Kerr modes with pair hopping on a triangle with a tail

The a are boson annihilation operators, with no limit on the numbers n = a†a. Enclose the lowest eigenvalue E₀ of
  (a) H = −8a₁†a₁ − 8a₂†a₂ − 8a₃†a₃ + 2a₄†a₄ + 4a₁†²a₁² + 4a₂†²a₂² + 5a₃†²a₃² + 6a₄†²a₄² − (3a₁² + 3a₂² + 12a₄² + a₂†²a₁² + a₃†²a₁² + a₃†²a₂² + a₄†²a₃² + h.c.)
  (b) H = −4a₁†a₁ − 4a₂†a₂ − 4a₃†a₃ + 2a₄†a₄ + 7a₁†²a₁² + 7a₂†²a₂² + 7a₃†²a₃² + 7a₄†²a₄² − (6a₁² + 6a₂² + 6a₃² + 2a₄² + a₂†²a₁² + a₃†²a₁² + a₃†²a₂² + 2a₄†²a₃² + h.c.)
  (c) H = a₁†a₁ + a₂†a₂ + a₃†a₃ + 9a₁†²a₁² + 9a₂†²a₂² + 7a₃†²a₃² + 8a₄†²a₄² − (3a₁² + 3a₂² + 3a₃² + 8a₄² + 2a₂†²a₁² + 2a₃†²a₁² + 2a₃†²a₂² + 2a₄†²a₃² + h.c.)
  (d) H = a₃†a₃ + 7a₁†²a₁² + 7a₂†²a₂² + 9a₃†²a₃² + 9a₄†²a₄² − (4a₁² + 4a₂² + 4a₃² + 12a₄² + a₂†²a₁² + a₃†²a₁² + a₃†²a₂² + 2a₄†²a₃² + h.c.)

Bounds are rounded outwards (lower ones down, upper ones up). Percentages come from the rounded numbers as printed.

(a) With |A|² = A†A, put each term that changes the n's into a square:
  |a₁² − a₂²|² = a₁†²a₁² + a₂†²a₂² − (a₂†²a₁² + h.c.)
  (1/12)|3a₁² − 4a₃²|² = (3/4)a₁†²a₁² + (4/3)a₃†²a₃² − (a₃†²a₁² + h.c.)
  (1/12)|3a₂² − 4a₃²|² = (3/4)a₂†²a₂² + (4/3)a₃†²a₃² − (a₃†²a₂² + h.c.)
  |a₃² − a₄²|² = a₃†²a₃² + a₄†²a₄² − (a₄†²a₃² + h.c.)
  |−3 + a₁²|² = 9 + a₁†²a₁² − (3a₁² + h.c.)
  |−3 + a₂²|² = 9 + a₂†²a₂² − (3a₂² + h.c.)
  (6/5)|−5 + 2a₄²|² = 30 + (24/5)a₄†²a₄² − (12a₄² + h.c.)
Since a†²a² = n(n − 1), what is left is −48 and a function of each whole number n:
  (5/4)n₁(n₁ − 1) − 8n₁ ≥ −17, at n₁ = 4
  (5/4)n₂(n₂ − 1) − 8n₂ ≥ −17, at n₂ = 4
  (4/3)n₃(n₃ − 1) − 8n₃ ≥ −16, at n₃ = 3
  (1/5)n₄(n₄ − 1) + 2n₄ ≥ 0, at n₄ = 0
The squares are nonnegative, so adding all this gives E₀ ≥ −98.

For an upper bound, take coherent states with α = (1.8, 1.8, 1.6, 1.6), which replace each a and a† by its α. Then ⟨H⟩ = −8·3.24 − 8·3.24 − 8·2.56 + 2·2.56 + 4·10.4976 + 4·10.4976 + 5·6.5536 + 6·6.5536 − 6·3.24 − 6·3.24 − 24·2.56 − 2·10.4976 − 2·8.2944 − 2·8.2944 − 2·6.5536 = −78.7296.

Hence −98 ≤ E₀ ≤ −78.7296, a gap of 24% of the trial energy's depth below the vacuum (at 0).

(b) Take
  |a₁² − a₂²|² = a₁†²a₁² + a₂†²a₂² − (a₂†²a₁² + h.c.)
  |a₁² − a₃²|² = a₁†²a₁² + a₃†²a₃² − (a₃†²a₁² + h.c.)
  (1/12)|4a₂² − 3a₃²|² = (4/3)a₂†²a₂² + (3/4)a₃†²a₃² − (a₃†²a₂² + h.c.)
  (1/18)|4a₃² − 9a₄²|² = (8/9)a₃†²a₃² + (9/2)a₄†²a₄² − (2a₄†²a₃² + h.c.)
  |−3 + 2a₁²|² = 9 + 4a₁†²a₁² − (6a₁² + h.c.)
  (2/5)|−5 + 3a₂²|² = 10 + (18/5)a₂†²a₂² − (6a₂² + h.c.)
  (3/14)|−7 + 4a₃²|² = 21/2 + (24/7)a₃†²a₃² − (6a₃² + h.c.)
  (1/10)|−4 + 5a₄²|² = 8/5 + (5/2)a₄†²a₄² − (2a₄² + h.c.)
What is left is −311/10 and
  n₁(n₁ − 1) − 4n₁ ≥ −6, at n₁ = 2
  (16/15)n₂(n₂ − 1) − 4n₂ ≥ −88/15, at n₂ = 2
  (235/252)n₃(n₃ − 1) − 4n₃ ≥ −269/42, at n₃ = 3
  2n₄ ≥ 0, at n₄ = 0
So E₀ ≥ −1728/35 ≥ −49.3715.

For an upper bound, take coherent states with α = (1.2, 1.2, 1.4, 0.8). Then ⟨H⟩ = −4·1.44 − 4·1.44 − 4·1.96 + 2·0.64 + 7·2.0736 + 7·2.0736 + 7·3.8416 + 7·0.4096 − 12·1.44 − 12·1.44 − 12·1.96 − 4·0.64 − 2·2.0736 − 2·2.8224 − 2·2.8224 − 4·1.2544 = −40.3856.

Hence −49.3715 ≤ E₀ ≤ −40.3856, a gap of 22% of the trial energy's depth below the vacuum (at 0).

(c) Take
  2|a₁² − a₂²|² = 2a₁†²a₁² + 2a₂†²a₂² − (2a₂†²a₁² + h.c.)
  (1/3)|3a₁² − 2a₃²|² = 3a₁†²a₁² + (4/3)a₃†²a₃² − (2a₃†²a₁² + h.c.)
  (1/3)|3a₂² − 2a₃²|² = 3a₂†²a₂² + (4/3)a₃†²a₃² − (2a₃†²a₂² + h.c.)
  2|a₃² − a₄²|² = 2a₃†²a₃² + 2a₄†²a₄² − (2a₄†²a₃² + h.c.)
  (1/4)|−3 + 4a₁²|² = 9/4 + 4a₁†²a₁² − (3a₁² + h.c.)
  (1/4)|−3 + 4a₂²|² = 9/4 + 4a₂†²a₂² − (3a₂² + h.c.)
  (1/4)|−4 + 3a₃²|² = 4 + (9/4)a₃†²a₃² − (3a₃² + h.c.)
  (2/3)|−4 + 3a₄²|² = 32/3 + 6a₄†²a₄² − (8a₄² + h.c.)
What is left is −115/6 and
  n₁ ≥ 0, at n₁ = 0
  n₂ ≥ 0, at n₂ = 0
  (1/12)n₃(n₃ − 1) + n₃ ≥ 0, at n₃ = 0
  nothing on site 4
So E₀ ≥ −115/6 ≥ −19.1667.

For an upper bound, take coherent states with α = (0.8, 0.8, 1, 1.2). Then ⟨H⟩ = 0.64 + 0.64 + 1 + 9·0.4096 + 9·0.4096 + 7 + 8·2.0736 − 6·0.64 − 6·0.64 − 6 − 16·1.44 − 4·0.4096 − 4·0.64 − 4·0.64 − 4·1.44 = −15.9968.

Hence −19.1667 ≤ E₀ ≤ −15.9968, a gap of 20% of the trial energy's depth below the vacuum (at 0).

(d) Take
  |a₁² − a₂²|² = a₁†²a₁² + a₂†²a₂² − (a₂†²a₁² + h.c.)
  |a₁² − a₃²|² = a₁†²a₁² + a₃†²a₃² − (a₃†²a₁² + h.c.)
  |a₂² − a₃²|² = a₂†²a₂² + a₃†²a₃² − (a₃†²a₂² + h.c.)
  (1/3)|3a₃² − 2a₄²|² = 3a₃†²a₃² + (4/3)a₄†²a₄² − (2a₄†²a₃² + h.c.)
  (1/5)|−4 + 5a₁²|² = 16/5 + 5a₁†²a₁² − (4a₁² + h.c.)
  (1/5)|−4 + 5a₂²|² = 16/5 + 5a₂†²a₂² − (4a₂² + h.c.)
  4|−1 + a₃²|² = 4 + 4a₃†²a₃² − (4a₃² + h.c.)
  (4/5)|−5 + 3a₄²|² = 20 + (36/5)a₄†²a₄² − (12a₄² + h.c.)
What is left is −152/5 and
  nothing on site 1
  nothing on site 2
  n₃ ≥ 0, at n₃ = 0
  (7/15)n₄(n₄ − 1) ≥ 0, at n₄ = 0
So E₀ ≥ −152/5 = −30.4.

For an upper bound, take coherent states with α = (1, 1, 1, 1.2). Then ⟨H⟩ = 1 + 7 + 7 + 9 + 9·2.0736 − 8 − 8 − 8 − 24·1.44 − 2 − 2 − 2 − 4·1.44 = −27.6576.

Hence −30.4 ≤ E₀ ≤ −27.6576, a gap of 9.9% of the trial energy's depth below the vacuum (at 0).